Local energies of the spin-1 XX comb with single-ion anisotropy and rhombic anisotropy

Each cell n ∈ ℤ has spins aₙ and bₙ of length 1 (ħ = 1), and

H = Σₙ [aˣₙaˣₙ₊₁ + aʸₙaʸₙ₊₁ + 2 (aˣₙbˣₙ + aʸₙbʸₙ) + 0.5 [(aᶻₙ)² + (bᶻₙ)²] − 0.1 [(aˣₙ)² − (aʸₙ)² + (bˣₙ)² − (bʸₙ)²]].

Bound the ground-state energy per cell, e, by Barta's inequality with Jastrow functions.

Bounds are rounded outwards (lower ones down, upper ones and ⟨H⟩ up), but values after ≈ are rounded to the nearest. Gaps come from the printed bounds.

Turning a₁, b₂, a₃, b₄, … by π about z leaves no positive off-diagonal element. The ground state is then nonnegative, so for any ψ > 0, e is an average of the local energy Hψ/ψ per cell over configurations, and at least its minimum. For spins of length s and z component m, put ψ = φ Π √binomial(2s, s + m). A step from m to m ± 1 then contributes s ∓ m in place of a square root. A pattern lists the sites in the order a₁, b₁, a₂, … and repeats. In patterns, +, 0 and − are m = 1, 0 and −1.

For φ = 1 the local energy is 0.8 on ++, −1.6 on +0, −3.2 on +−, −2.6 on 0+, −4.4 on +0−+, −3.6 on +0−0 and −5.2 on +−−+, and a search of all patterns finds nothing lower than −5.2.

For φ = Πₙ u^((aᶻₙ)² + (bᶻₙ)²), lowering aᶻₙ and raising aᶻₙ₊₁ multiplies φ by u^(−2aᶻₙ + 2aᶻₙ₊₁ + 2); lowering aᶻₙ and raising bᶻₙ, by u^(−2aᶻₙ + 2bᶻₙ + 2); lowering aᶻₙ twice, by 1; lowering bᶻₙ twice, by 1 (with the values before the move).

pattern | local energy | at u = 8/7
++ | 0.8 | 0.8000
+0 | −1.6 | −1.6000
+− | 0.8 − 4u⁻² | −2.2625
0+ | −1.6 − u² | −2.9061
00 | −3u² | −3.9184
+0−+ | −0.4 − 4u⁻² | −3.4625
+−−+ | 0.8 − 6u⁻² | −3.7938

Each piece of the local energy depends on at most three consecutive spins, so a configuration is a path through overlapping words, and the lowest is a cycle. The table shows a few, including the lowest from a search of them all, the pattern 00, so e ≥ −192/49 ≈ −3.9184.

For φ = Πₙ u^(aᶻₙbᶻₙ) v^((bᶻₙ)²) w^(bᶻₙaᶻₙ₊₁), lowering aᶻₙ and raising aᶻₙ₊₁ multiplies φ by u^(−bᶻₙ + bᶻₙ₊₁) w^(−bᶻₙ₋₁ + bᶻₙ); lowering aᶻₙ and raising bᶻₙ, by u^(aᶻₙ − bᶻₙ − 1) v^(2bᶻₙ + 1) w^(−bᶻₙ₋₁ + aᶻₙ₊₁); lowering aᶻₙ twice, by u^(−2bᶻₙ) w^(−2bᶻₙ₋₁); lowering bᶻₙ twice, by u^(−2aᶻₙ) w^(−2aᶻₙ₊₁).

pattern | local energy | at u = 17/23, v = 7/8, w = 25/24
++ | 1 − 0.2u⁻²w⁻² | 0.6626
+0 | 0.4 − 2vw | −1.4229
+− | 1 − 4uv⁻¹w² − 0.2u²w² | −2.7849
0+ | −0.6 − 2v⁻¹w | −2.9810
00 | −1 − 2u⁻¹v | −3.3676
++−− | 1 − 2.2u⁻²w² | −3.3696
+0−0 | −1.6 − 2vw⁻¹ | −3.2800
+−0− | −0.25 − v⁻¹w² − 0.05(w² + u² + u²w²) − 2uv⁻¹w | −3.3611
+−−+ | 1 − 4uv⁻¹w⁻² − 2.2u²w⁻² | −3.2216

With words of five spins, the search finds no cycle below the pattern ++−−, so e ≥ −3.3696.

A matrix-product state of bond dimension 32 gives e ≤ −2.958. Each row below optimizes one factor for every product of z components of its type and of even degree. Distances count places in the order above. The factors printed above were simplified, so a row of the same type can do better. A gap is the distance to −2.958 as a fraction of that bound's depth below the infinite-temperature energy of 2/3.

products | factors | e ≥ | gap | some lowest patterns | ⟨H⟩ in ψ | time
one site | 2 | −3.862 | 25% | 00, +−−+ | −2.502 | 0.01 s
pairs, distance ≤ 1 | 4 | −3.334 | 10% | 00, ++−−, +0−0 | −2.802 | 0.02 s
pairs, distance ≤ 2 | 6 | −3.178 | 6.1% | 00, ++−−, +−+−−+−+ | −2.881 | 0.08 s
pairs, distance ≤ 3 | 8 | −3.138 | 5.0% | 00, +−−+, ++00−− | −2.894 | 0.5 s
degree ≤ 4, distance ≤ 1 | 6 | −3.301 | 9.5% | 00, ++−−, +0−0 | −2.808 | 0.04 s
degree ≤ 4, distance ≤ 2 | 16 | −3.139 | 5.0% | 00, +0−00+0−, +−+−−+−+ | −2.885 | 0.3 s

So local energies and that state give −3.138 ≤ e ≤ −2.958. The lower bound comes from the optimized factors of the row “pairs, distance ≤ 3”, by a separate certificate that is not printed. For comparison, locally translation-invariant density matrices on five spins give e ≥ −3.022 (0.5 s), a gap of 0.064, which is 2.8 times narrower than the 0.180 of local energies. Altogether, with those density matrices, −3.022 ≤ e ≤ −2.958.